Certified correlations of a spin-(1, ½, 1, ½) Heisenberg strip with four sites and one square per cell

Each cell n ∈ ℤ has spins aₙ, bₙ, cₙ and dₙ of lengths 1, ½, 1 and ½ (ħ = 1), and

H = Σₙ [aₙ·bₙ + cₙ·dₙ + aₙ·cₙ + bₙ·dₙ + cₙ·aₙ₊₁].

Bound the mean of O = dₙ·aₙ₊₁, averaged over n, in every ground state, and then other correlations.

Bounds, including those on probabilities, are rounded outwards (lower ones down, upper ones up). Widths and probabilities come from the printed bounds.

The spectrum of O runs from −1 to 0.5. A matrix-product state of bond dimension χ = 48 has energy at most U = −4.3957 per cell. A ground state of H is a trial state for H + tΣₙO, so if that operator's energy is at least L(t), then t⟨O⟩ ≥ L(t) − U.

For t = 1, that operator is the sum of the translates of

K = a₁·b₁ + c₁·d₁ + a₁·c₁ + b₁·d₁ + c₁·a₂ + d₁·a₂.

The lowest sectors of K begin at −4.4011 for total spin 0, −4.267 for 1 and −2.647 for 2. The lowest is a root of 64λ³ + 400λ² + 556λ + 155. So ⟨O⟩ ≥ (−4.402 + 4.3957)/1 ≥ −0.007.

Averaged over translations, any state's density matrix on the consecutive sites d₁, a₂, b₂, c₂, d₂, a₃, b₃, c₃, d₃ (written d₁…d₃) has equal marginals on its first and last five spins. Minimizing the energy over all such matrices, at round values of t picked with hindsight from the optimization below, gives:

t | L(t) | ⟨O⟩
−20 | −14.310 | ≤ 0.496
−10 | −9.332 | ≤ 0.494
−5 | −6.867 | ≤ 0.495
0.5 | −4.359 | ≥ 0.073
1 | −4.215 | ≥ 0.180
2 | −4.386 | ≥ 0.004

With t optimized for each side, and shown rounded, the interval closes as follows. Each row rests on separate certificates, which are not printed. At infinite t, H drops out, which leaves a bound on O alone, such as an end of its spectrum. Any |t| of 100 or more is also shown as infinite. Widths are fractions of the operator's spectral range.

best cluster tried of each length, by L(0) | L(0) | best t (lower, upper) | ⟨O⟩ | width | time
a₁…a₂ | −4.677 | 0.893, −∞ | 0.106 to 0.5 | 26% | 0.08 s
b₁…c₂ | −4.632 | 1.19539, −∞ | 0.064 to 0.5 | 29% | 0.1 s
c₁…a₃ | −4.581 | 1.134, −42 | 0.159 to 0.5 | 23% | 0.3 s
a₁…d₂ | −4.579 | 1.2, −42 | 0.171 to 0.5 | 22% | 0.8 s
d₁…d₃ | −4.541 | 1.1079, −7.2 | 0.184 to 0.494 | 21% | 3 s

Without any U, d₁…d₃ allows −1 to 0.5; with U = −3.24999 (χ = 1), −0.567 to 0.5; with U = −4.062 (χ = 2), −0.074 to 0.5; with U = −4.31 (χ = 4), 0.111 to 0.5; with U = −4.368 (χ = 8), 0.159 to 0.497.

The same method bounds other means. The last two columns, from the density matrix that gives L(0) and from the trial state, are uncertified.

operator | spectral range | proved on d₁…d₃ | width | at L(0) | trial state
aₙ·bₙ | 1.5 | −0.916 to −0.419 | 33% | −0.712 | −0.726
aₙ·cₙ | 3 | −1.638 to −0.941 | 23% | −1.341 | −1.251
bₙ·dₙ | 1 | −0.649 to −0.237 | 41% | −0.471 | −0.445
cₙ·aₙ₊₁ | 3 | −1.598 to −0.843 | 25% | −1.296 | −1.248
bₙ·cₙ | 1.5 | 0.333 to 0.5 | 11% | 0.469 | 0.464
dₙ·aₙ₊₁ | 1.5 | 0.184 to 0.494 | 21% | 0.390 | 0.382
dₙ·bₙ₊₁ | 1 | −0.411 to 0.034 | 45% | −0.179 | −0.163
bₙ·aₙ₊₁ | 1.5 | −0.676 to −0.110 | 38% | −0.401 | −0.359
dₙ·cₙ₊₁ | 1.5 | −0.641 to −0.084 | 37% | −0.351 | −0.294

These averages over n have consequences. The spins aₙ and bₙ add up to ½ with mean probability 61.2 to 94.4%. The sign of ⟨dₙ·bₙ₊₁⟩ stays open.